The three lowest ¹S levels of Li⁺, with the nucleus screened at κ = 0.06

Two electrons move in continuous space around a fixed nucleus of charge 3. In atomic units,
H = p₁²/2 + p₂²/2 − 3exp(−0.06r₁)/r₁ − 3exp(−0.06r₂)/r₂ + 1/r₁₂.
The ¹S sector has L = 0, even parity and symmetry in the positions of 1 and 2. Its continuum starts at E∞, the screened 1s energy of Li²⁺. Enclose its lowest levels E₁ ≤ E₂ ≤ E₃, relative to the binding energies Bₖ = E∞ − Eₖ, taking the bound on E₄ from a homotopy.

Bounds and the final ranges are rounded outwards (lower ends down, upper ends up), but Ritz values along the path to the nearest. Gaps, shortfalls and margins come from the printed numbers, unless stated otherwise.

The start. Dropping 1/r₁₂ leaves H(0), two electrons in −3exp(−0.06r)/r. Counting nodes in interval arithmetic gives −4.32266496 ≤ E∞ ≤ −4.32266495. Every other orbital lies above −0.96, and twice that exceeds E∞, so below E∞ one electron stays in 1s. Screening raises a level by between 0 and 0.18:
orbital | Coulomb | screened ≥ | Coulomb + 0.18
1s | −4.500000 | −4.322665 | −4.320000
2s | −1.125000 | −0.955338 | −0.945000
3s | −0.500000 | −0.342185 | −0.320000
4s | −0.281250 | −0.138415 | −0.101250
5s | −0.180000 | −0.054273 | 0
6s | −0.125000 | −0.017603 | 0.055000
7s | −0.091837 | −0.003190 | 0.088163
Adding E∞, the lowest ¹S levels of H(0) are at least −8.64533 (1s²), −5.27801 (1s2s), −4.66485 (1s3s), −4.46108 (1s4s), −4.37694 (1s5s), −4.34027 (1s6s) and −4.32586 (1s7s).

The homotopy. H(t) = H(0) + t/r₁₂ increases with t, so a lower bound on a level holds for all later t. Each step picks a t at which level j is still under the known bound ρ on level j + 1, and bounds level j by Temple's inequality, Eⱼ ≥ ⟨H⟩ − σ²/(ρ − ⟨H⟩), for a function of 99 terms with variance σ². It starts from H(0)'s level 7, and rounds each bound down:
t | known | ⟨H(t)⟩ | σ² | new
0.235 | E₇ ≥ −4.32586 | −4.327078 | 1.26e-6 | E₆ ≥ −4.32812
0.515 | E₆ ≥ −4.32812 | −4.331237 | 8.39e-6 | E₅ ≥ −4.33393
0.865 | E₅ ≥ −4.33393 | −4.338764 | 2.822e-5 | E₄ ≥ −4.34461
So the index falls from 7 to 4, and that level's Ritz value at t = 1 is −4.32449.

The lowest Ritz values along the path, in the homotopy's space of 99 terms, with – for those above E∞:
t | E₁ | E₂ | E₃ | E₄ | E₅
0 | −8.64533 | −5.27800 | −4.66485 | −4.46108 | −4.37694
0.25 | −8.18656 | −5.11199 | −4.59063 | −4.42061 | −4.35308
0.5 | −7.74724 | −4.96013 | −4.52288 | −4.38420 | −4.33238
0.75 | −7.32713 | −4.82214 | −4.46171 | −4.35205 | –
1 | −6.92600 | −4.69774 | −4.40726 | −4.32449 | –

Temple and Lehmann. Take the bound on E₄ as ρ = −4.34461. No level lies between E₃ and ρ, so (H − E₃)(H + 4.34461) ≥ 0. Any ψ with ⟨H⟩ < −4.34461 and variance σ² then gives E₃ ≥ ⟨H⟩ − σ²/(−4.34461 − ⟨H⟩). Temple's bound uses the third Rayleigh–Ritz function, and Lehmann's the function that maximizes the right-hand side, among
ψ = P(Ω) exp(−3r₁ − 0.87r₂) + P(Ω − 2) exp(−4.5r₁ − 4.5r₂) + (1 ↔ 2),
where each P(n) is any polynomial of degree n in r₁, r₂, r₁₂ (absent for n < 0). The table gives the Ritz upper bound, that function's variance, the two lower bounds, and the gap from Lehmann to Ritz.
Ω | terms | Ritz | σ² | Temple | Lehmann | gap/B₃ | seconds
1 | 4 | −0.040 | 30.7 | – | – | – | 0.03
2 | 11 | −4.368 | 0.306 | −18 | −4.75 | 4.5 | 0.08
3 | 23 | −4.403 | 0.0217 | −4.78 | −4.484 | 0.96 | 0.2
4 | 42 | −4.406 | 0.00631 | −4.51 | −4.418 | 0.14 | 0.4
5 | 69 | −4.40723 | 4.10e-4 | −4.4138 | −4.40822 | 0.012 | 1
6 | 106 | −4.40726 | 7.86e-5 | −4.4086 | −4.40740 | 0.0017 | 2
7 | 154 | −4.407263 | 7.14e-6 | −4.40738 | −4.407292 | 3.4e-4 | 4
Up to Ω = 1 the Ritz value exceeds −4.34461, so no lower bound is given. Interval arithmetic certifies −4.407292 ≤ E₃ ≤ −4.407263, and the upper bound gives the scale B₃ ≈ 0.08460.

A certificate of 10 terms:
ψ = (1 − 1.64r₂ + 0.563r₂² − 0.012r₂r₁₂ − 0.171r₂³ + 0.0372r₂⁴) exp(−3r₁ − 0.87r₂) + (0.398r₁₂ − 1.37r₁r₂ + 2.71r₂r₁₂ − 0.656r₁₂²) exp(−4.5r₁ − 4.5r₂) + (1 ↔ 2)
has ⟨H⟩ ≈ −4.4052 and σ² ≈ 0.00317. Subtracting 0.00317/0.06059 gives E₃ ≥ −4.458, which is 0.60 B₃ short of the upper bound. Refitting without each term in turn, with unrounded coefficients, multiplies the shortfall by 2.6, 2.6, 1.7, 1.1, 1.5, 2.8, 1.3, 1.3, 1.6, 1.3.

What mattered for E₃. With the space at Ω = 6 restricted in one way at a time, the unrounded bounds lie this far from the unrounded Ritz value at Ω = 7, in units of B₃:
restriction | terms | Ritz above | Lehmann below
full space | 106 | 2.8e-5 | 0.0016
without exp(−4.5r₁ − 4.5r₂) | 84 | 4.3e-4 | 0.15
no r₁₂ in P | 37 | 0.0094 | 0.76
even powers of r₁₂ in P | 64 | 0.0011 | 0.65
P linear in r₁₂ | 64 | 1.9e-4 | 0.15
P quadratic in r₁₂ | 83 | 3.3e-5 | 0.010

Level 2. The lower bound on E₃, rounded down, now serves as ρ = −4.408, with
ψ = P(Ω) exp(−3r₁ − 1.7r₂) + P(Ω − 2) exp(−4.5r₁ − 4.5r₂) + (1 ↔ 2).
Ω | terms | Ritz | σ² | Temple | Lehmann | gap/B₂ | seconds
1 | 4 | −4.40 | 1.69 | – | – | – | 0.03
2 | 11 | −4.67 | 0.288 | −5.8 | −4.86 | 0.51 | 0.09
3 | 23 | −4.694 | 0.0518 | −4.88 | −4.712 | 0.048 | 0.2
4 | 42 | −4.6974 | 0.00533 | −4.716 | −4.6993 | 0.0051 | 0.4
5 | 69 | −4.69772 | 6.22e-4 | −4.6999 | −4.69797 | 6.7e-4 | 1
6 | 106 | −4.697745 | 5.20e-5 | −4.69793 | −4.697786 | 1.1e-4 | 2
7 | 154 | −4.697746 | 8.77e-6 | −4.697777 | −4.697758 | 3.2e-5 | 4
Up to Ω = 1 the Ritz value exceeds −4.408, so no lower bound is given. At Ω = 2, by the unrounded values, Lehmann gives up about 0.012 in ⟨H⟩ to cut σ² from 0.288 to 0.0490. So −4.697758 ≤ E₂ ≤ −4.697746, and the upper bound gives the scale B₂ ≈ 0.3751.

A certificate of 9 terms:
ψ = (r₂ − 1.2r₂² − 0.11r₂r₁₂ − 0.096r₂⁴) exp(−3r₁ − 1.7r₂) + (1 + 2.1r₂ + 0.26r₁₂ + 3.7r₂r₁₂ − 0.65r₁₂²) exp(−4.5r₁ − 4.5r₂) + (1 ↔ 2)
has ⟨H⟩ ≈ −4.6932 and σ² ≈ 0.0137. Subtracting 0.0137/0.2852 gives E₂ ≥ −4.742, which is 0.12 B₂ short of the upper bound. Refitted without each term in turn, the shortfall grows by factors of 6.9, 5.4, 1.9, 3.0, 12, 5.7, 1.5, 4.2, 2.0.

Where the slack in E₂ is. By quadrature, each range of the larger distance holds these shares of the Ritz function's probability and variance:
max(r₁, r₂) | probability at Ω = 6 | σ² at Ω = 2 | σ² at Ω = 6
below 0.2 | 0.1% | 22.3% | 52.3%
0.2 to 0.7 | 4.2% | 46.5% | 20.7%
0.7 to 3 | 56.6% | 25.3% | 13.2%
3 to 7 | 38.9% | 5.9% | 11.7%
above 7 | 0.2% | < 0.1% | 2.1%

Level 1. The lower bound on E₂, rounded down, now serves as ρ = −4.7, with
ψ = P(Ω) exp(−3r₁ − 3r₂) + P(Ω − 2) exp(−6.6r₁ − 6.6r₂) + (1 ↔ 2).
Ω | terms | Ritz | σ² | Temple | Lehmann | gap/B₁ | seconds
0 | 1 | −6.7 | 2.49 | −8.0 | −8.0 | 0.50 | 0.02
1 | 3 | −6.912 | 0.367 | −7.08 | −6.991 | 0.030 | 0.03
2 | 8 | −6.9256 | 0.0383 | −6.943 | −6.9343 | 0.0033 | 0.08
3 | 16 | −6.92592 | 0.00753 | −6.9294 | −6.9280 | 8.0e-4 | 0.2
5 | 47 | −6.926004 | 2.43e-4 | −6.92612 | −6.926070 | 2.5e-5 | 0.7
7 | 104 | −6.9260062 | 8.65e-6 | −6.9260101 | −6.9260083 | 8.1e-7 | 3
So −6.9260083 ≤ E₁ ≤ −6.9260062, and the upper bound gives the scale B₁ ≈ 2.603.

A certificate of 8 terms:
ψ = (1 + 0.39r₁₂ + 0.65r₂² − 0.3r₁r₂ + 0.54r₂r₁₂ − 0.29r₁₂² − 0.3r₂²r₁₂ + 0.08r₁₂³) exp(−3r₁ − 3r₂) + (1 ↔ 2)
has ⟨H⟩ ≈ −6.92391 and σ² ≈ 0.0152. Subtracting 0.0152/2.22391 gives E₁ ≥ −6.9308, which is 0.0018 B₁ short of the upper bound. Refitted without each term in turn, the shortfall grows by factors of 320, 22, 9.0, 4.0, 3.3, 5.3, 1.6, 1.9.

Uncertified moments of three trial functions for E₁, where a cusp is the mean logarithmic slope of ψ at contact:
function | Ritz, Ω = 2 | Lehmann, Ω = 2 | Ritz, Ω = 7
⟨r₁⟩ = ⟨r₂⟩ | 0.5728 | 0.5716 | 0.5731
⟨r₁₂⟩ | 0.8620 | 0.8576 | 0.8629
⟨1/r₁₂⟩ | 1.568 | 1.572 | 1.567
cusp in r₁ (Kato's value: −3) | −3.007 | −3.008 | −3.000
cusp in r₁₂ (Kato's value: 0.5) | 0.400 | 0.458 | 0.498

What the starting level buys:
start at t = 0 | steps in t | E₄ ≥ | margin over E₃'s upper bound, in B₃
E₄ ≥ −4.46108 | none | −4.46108 | too low
E₅ ≥ −4.37694 | 0.515 | −4.38666 | 0.24
E₆ ≥ −4.34027 | 0.37, 0.765 | −4.3561 | 0.60
E₇ ≥ −4.32586 | 0.235, 0.515, 0.865 | −4.34461 | 0.74

What follows. One unit of energy is about 27.211 eV, and the approximate values come from the lower ends. The last 2 columns show how far each lower bound falls short of the best upper one, divided by that level's scale.
k | Bₖ | ≈ Bₖ in eV | H(0) | Lehmann
1 | 2.6033412 to 2.6033434 | 70.8 | 0.66 | 8.1e-7
2 | 0.375081 to 0.375094 | 10.2 | 1.5 | 3.2e-5
3 | 0.084598 to 0.084628 | 2.30 | 3.0 | 3.4e-4
The fourth ¹S level is bound by at most 0.022.